Local-energy lower bounds in the Pᵉ sector of charges −2, −1, +3 with masses 1, 1, 2

Particles 1, 2 and 3 have charges −2, −1, +3 and masses 1, 1, 2, and move in continuous space. With ħ = 1,
H = p₁²/2 + p₂²/2 + p₃²/4 − 6/r₁ − 3/r₂ + 2/r₁₂,
where r₁ and r₂ are measured from particle 3 and p₃ = −p₁ − p₂.
The Pᵉ sector has L = 1 and even parity. It has no s orbitals, so its continuum starts at E∞ = −3, the 2p energy of the pair (1, 3), whose reduced mass is 2/3. Bound the bottom E₁ of its spectrum from below without knowing any higher level, with gaps relative to the binding energy B = E∞ − E₁.

Bounds and the final range are rounded outwards (lower ends down, upper ends up). Gaps come from the printed numbers.

Barta's inequality. Every function of the sector with L_z = 1 is A times a function of r₁, r₂, r₁₂, with wⱼ = xⱼ + iyⱼ and A = w₁z₂ − z₁w₂. Take φ = N exp(−S) with N = A, which needn't be normalizable. Writing ψ = φf gives ⟨H⟩ = ∫ |φ|² Σᵢ|∇ᵢf|²/(2mᵢ) + ⟨Hφ/φ⟩, so E₁ is at least the infimum of the local energy Hφ/φ = V + Σᵢ(ΔᵢS − |∇ᵢS|² + 2∇ᵢS·∇ᵢN/N)/(2mᵢ), as the kinetic energy annihilates N. The poles of the potential V cancel if S's slope in each distance is exactly that pair's reduced mass times its attraction, divided by 1 plus the order of N's zero where that pair meets, here (2/3) × 6/2, (2/3) × 3/2 and −0.5 × 2/2. That gives S₀ = 2r₁ + r₂ − 0.5r₁₂ and, with θᵢ the angle at particle i,
Hφ/φ = −4 + cos θ₁ + 0.5 cos θ₂ − cos θ₃.
This is least on a straight line, since a stationary triangle would need all three cosines' coefficients to share a strict sign. With particle 1, 2 or 3 in the middle it is −5.5, −4.5 or −1.5, so E₁ ≥ −5.5. Dropping the repulsion and p₃² gives −5.625, which is worse. From above, 140 Hylleraas terms give E₁ ≤ −3.10293, which sets the scale B ≈ 0.1029.

Cubic corrections. Take S = S₀ + P/(ℓ² + r₁² + r₂²) with ℓ = 1, where the cubic P leaves those slopes unchanged wherever two particles meet. Hφ/φ is concave in P, so the best P solves a convex problem. Its terms were dropped one at a time, always the one least missed on a sample of triangles. The table admits them in the reverse order, and gives the best bound so far:
term added | E₁ ≥ | gap/B
r₁² | −5.5 | 23
r₂(r₁² − r₁₂²) | −5.25 | 21
[r₁r₂(r₁ + r₂ − r₁₂) + r₁₂(r₁² + r₂²)/2] | −5.19 | 20
r₁³ | −4.32 | 12
r₁(r₂² − r₁₂²) | −3.904 | 7.8
r₁₂³ | −3.879 | 7.5
r₂³ | −3.52 | 4.1
r₂² | −3.392 | 2.8
r₁₂(r₁² − r₂²) | −3.385 | 2.7
r₁₂² | −3.373 | 2.6
With all the terms, ℓ = 3 gives −3.442, ℓ = 7 gives −3.8 and ℓ = 20 gives −4.65.

Certificates. Clearing denominators turns Hφ/φ − E into a polynomial of degree 11, and its Bernstein coefficients are checked to be nonnegative on boxes of size and shape that cover all triangles, however large. With P's coefficients rounded, which can cost a little,
P = 0.38r₁² − 0.55r₁³ − 0.4r₂(r₁² − r₁₂²) + 0.33[r₁r₂(r₁ + r₂ − r₁₂) + r₁₂(r₁² + r₂²)/2] proves E₁ ≥ −4.35;
P = 0.64r₁² − 0.69r₁³ − 0.35r₁(r₂² − r₁₂²) − 0.28r₂(r₁² − r₁₂²) + 0.36[r₁r₂(r₁ + r₂ − r₁₂) + r₁₂(r₁² + r₂²)/2] proves E₁ ≥ −3.926;
P = 1.57r₁² + 1.05r₂² − 0.794r₁³ − 0.362r₂³ − 0.172r₁₂³ − 0.355r₁(r₂² − r₁₂²) − 0.499r₂(r₁² − r₁₂²) + 0.447[r₁r₂(r₁ + r₂ − r₁₂) + r₁₂(r₁² + r₂²)/2] proves E₁ ≥ −3.392. On a few triangles, the local energy of S₀ compares as follows with that for the last P, whose three parts use the unrounded slopes:
r₁, r₂, r₁₂ | Hφ/φ for S₀ | S's three slopes | V | terms linear in S | quadratic term | Hφ/φ
0.3, 0.6, 0.3 | −5.50 | 2.37, 1.41, −0.350 | −18.33 | 26.42 | −7.86 | 0.23
0.3, 0.6, 0.9 | −1.50 | 2.44, 1.61, −0.271 | −22.78 | 32.14 | −3.43 | 5.93
0.3, 1.5, 1.8 | −1.50 | 2.12, 1.02, 0.0174 | −20.89 | 23.20 | −3.14 | −0.83
0.6, 0.3, 0.3 | −4.50 | 2.46, 1.23, −0.368 | −13.33 | 19.47 | −6.88 | −0.74
0.9, 1.2, 1.5 | −3.00 | 1.93, 1.03, −0.00338 | −7.833 | 8.260 | −3.575 | −3.148
1.2, 1.5, 0.3 | −5.50 | 1.83, 0.913, −0.355 | −0.3333 | 1.5888 | −4.4130 | −3.1575
1.5, 0.6, 1.2 | −3.88 | 1.56, 1.11, −0.103 | −7.33 | 7.99 | −3.22 | −2.56
1.8, 2.4, 3 | −3.00 | 1.53, 0.790, 0.146 | −3.92 | 3.32 | −2.47 | −3.07

What holds the cubic bound down at ℓ = 1. The dual optimum (uncertified) is a distribution over the triangles where Hφ/φ is least. Each row merges nearby triangles and shows the heaviest:
weight | r₁, r₂, r₁₂
56% | 1.10, 2.07, 2.54
14% | infinitely large, as ≈ 0 : 1.00 : 1.00 (flat)
11% | infinitely large, as 1.00 : 1.00 : ≈ 0 (flat)
8% | infinitely large, as 0.10 : 0.90 : 1.00 (flat)
6% | 0.824, 0.924, 0.100 (flat)
3% | ≈ 0, 4.08, 4.08 (flat)
2% | all others

Higher degrees. Take S = S₀ + P/(ℓ² + r₁² + r₂²)ⁿ, with P of degree 2n + 1 and ℓ from a coarse scan:
n | coefficients | ℓ | E₁ ≥ | gap/B | seconds
1 | 10 | 1 | −3.373 | 2.6 | 0.9
2 | 40 | 2 | −3.119 | 0.16 | 5
3 | 98 | 2 | −3.10448 | 0.015 | 60
So −3.10448 ≤ E₁ ≤ −3.10293. The binding energy lies between 0.10293 and 0.10448.